The first electron miniband of a GaAs/AlGaAs superlattice with ten layers in 62.5 nm

At zero in-plane momentum, an electron's envelope u(z) has H = −(d/dz) p (d/dz) + V, with p = (38.1/m) meV nm² for a relative mass m. These model layers repeat without end:

layer | material | d (nm) | V (meV) | m
1 | Al0.2Ga0.8As | 3 | 165 | 0.084
2 | GaAs | 12 | 0 | 0.067
3 | Al0.2Ga0.8As | 2 | 165 | 0.084
4 | GaAs | 10 | 0 | 0.067
5 | Al0.2Ga0.8As | 2.5 | 165 | 0.084
6 | GaAs | 10 | 0 | 0.067
7 | Al0.2Ga0.8As | 2.5 | 165 | 0.084
8 | GaAs | 10 | 0 | 0.067
9 | Al0.2Ga0.8As | 2.5 | 165 | 0.084
10 | GaAs | 8 | 0 | 0.067

Enclose miniband 1 for all Bloch vectors, in meV.

All bounds are rounded outwards (lower ones down, upper ones up). Widths, gaps and percentages come from the printed bounds.

A free (Neumann) cut lets u jump, so it can only lower the levels. A hard (Dirichlet) one forces u = 0, and can only raise them. Neither leaves any dependence on the Bloch vector. Cutting all ten interfaces leaves boxes with levels V + p(jπ/d)², from j = 0 if free and j = 1 if hard. Here p ≈ 453.6, 568.7, 453.6, 568.7, 453.6, 568.7, 453.6, 568.7, 453.6, 568.7 and pπ²/d² ≈ 497, 39.0, 1119, 56.1, 716, 56.1, 716, 56.1, 716, 87.7. Rounded outwards, the free levels start 0, 0 and the hard ones 39, 57.

Cutting through the middles of layers 1, 3, 5, 7 and 9 leaves five wells.

between layers | lowest free levels ≥ | lowest hard levels ≤
1 and 3 | 16.283, 67.851 | 26.305, 105.521
3 and 5 | 19.800 | 36.291
5 and 7 | 20.900 | 35.135
7 and 9 | 20.900 | 35.135
9 and 1 | 28.375 | 48.092

Sorted, these put miniband 1 in [16.283, 26.305] and miniband 2 above 19.800, which doesn't separate them.

Each level is certified by a count. A layer's solution with end values u and w gives ⟨H − E⟩ = a(u² + w²) − 2buw, where q = √(|E − V|/p), a = pq cot qd and b = pq/sin qd (hyperbolic if E < V). Adding these forms gives an exact Schur complement, a cyclic matrix in which neighbouring interfaces couple by −b (the last by +b if u is antiperiodic). So the levels below E number Σ ⌊qd/π⌋, over layers with E > V, plus that matrix's negative pivots (Wittrick–Williams).

By Floquet theory the bottom of miniband 1 is the first periodic level. At E = 18.666, with p and q unrounded in the later columns:

layer | E − V | q | qd | a | b
1 | −146.334 | 0.5680 | 1.704 | 275.2722 | 96.9632
2 | 18.666 | 0.1812 | 2.174 | −70.9870 | 125.1148
3 | −146.334 | 0.5680 | 1.136 | 316.8624 | 184.4691
4 | 18.666 | 0.1812 | 1.812 | −25.3176 | 106.0921
5 | −146.334 | 0.5680 | 1.420 | 289.6015 | 132.2728
6 | 18.666 | 0.1812 | 1.812 | −25.3176 | 106.0921
7 | −146.334 | 0.5680 | 1.420 | 289.6015 | 132.2728
8 | 18.666 | 0.1812 | 1.812 | −25.3176 | 106.0921
9 | −146.334 | 0.5680 | 1.420 | 289.6015 | 132.2728
10 | 18.666 | 0.1812 | 1.449 | 12.5681 | 103.7907

From the interface before layer 1, the diagonal is 287.8403, 204.2852, 245.8754, 291.5448, 264.2839, 264.2839, 264.2839, 264.2839, 264.2839, 302.1696 and the corner entry −103.7907. These rounded entries have pivots 288, 172, 155, 71.5, 107, 101, 152, 150, 189, 0.35, of the same signs as the exact ones, so the count is 0 + 0 = 0 and the bottom is above 18.666.

The top of miniband 1 is the first antiperiodic level. At E = 18.747:

layer | E − V | q | qd | a | b
1 | −146.253 | 0.5678 | 1.704 | 275.2132 | 96.9852
2 | 18.747 | 0.1816 | 2.179 | −71.8607 | 125.7958
3 | −146.253 | 0.5678 | 1.136 | 316.8162 | 184.4894
4 | 18.747 | 0.1816 | 1.816 | −25.8028 | 106.4255
5 | −146.253 | 0.5678 | 1.420 | 289.5480 | 132.2946
6 | 18.747 | 0.1816 | 1.816 | −25.8028 | 106.4255
7 | −146.253 | 0.5678 | 1.420 | 289.5480 | 132.2946
8 | 18.747 | 0.1816 | 1.816 | −25.8028 | 106.4255
9 | −146.253 | 0.5678 | 1.420 | 289.5480 | 132.2946
10 | 18.747 | 0.1816 | 1.453 | 12.2663 | 103.9763

From the interface before layer 1, the diagonal is 287.4795, 203.3525, 244.9555, 291.0134, 263.7452, 263.7452, 263.7452, 263.7452, 263.7452, 301.8143 and the corner entry 103.9763. These rounded entries have pivots 287, 171, 152, 67.4, 95.7, 80.9, 124, 122, 171, −0.35, of the same signs as the exact ones, so the count is 0 + 1 = 1 and the top is below 18.747.

Bisecting on the same count gives the levels for each choice of cut:

cut at | bottom ≥ | top ≤ | excess over the last row's width | time
every interface | 0 | 39 | 4.8×10⁴% | –
every barrier | 16.283 | 26.305 | 1.2×10⁴% | 0.4 s
middle of layer 1 only | 17.70 | 19.90 | 2626% | 0.2 s on average
middle of layer 2 only | 17.66 | 22.14 | 5451% | –
middle of layer 3 only | 17.47 | 22.51 | 6145% | –
middle of layer 4 only | 17.83 | 20.31 | 2973% | –
middle of layer 5 only | 18.348 | 19.223 | 984% | –
middle of layer 6 only | 18.552 | 18.890 | 319% | –
middle of layer 7 only | 18.636 | 18.779 | 77% | –
middle of layer 8 only | 18.6642 | 18.7475 | 3.2% | –
middle of layer 9 only | 18.661 | 18.766 | 30% | –
middle of layer 10 only | 18.541 | 18.911 | 358% | –
no cut | 18.6662 | 18.7469 | – | 0.2 s

The free cut in layer 3 loses about 1.2 at the bottom. Adding γu² just after it and subtracting γu² just before it changes nothing in the uncut crystal, but makes the bound 18.1549 at γ = −26, 18.6649 at γ = −52 and 14.9937 at γ = −100 meV nm. These γ are chosen from the uncut crystal's edge state, as about half, once and twice its p(du/dz)/u ≈ −51.7 there.

With no cut, the bottom is also at most 18.6663 and the top at least 18.7468, so the width lies in [0.0805, 0.0807]. Miniband 2 starts in [22.5254, 22.5255], so the gap above lies in [3.7785, 3.7787].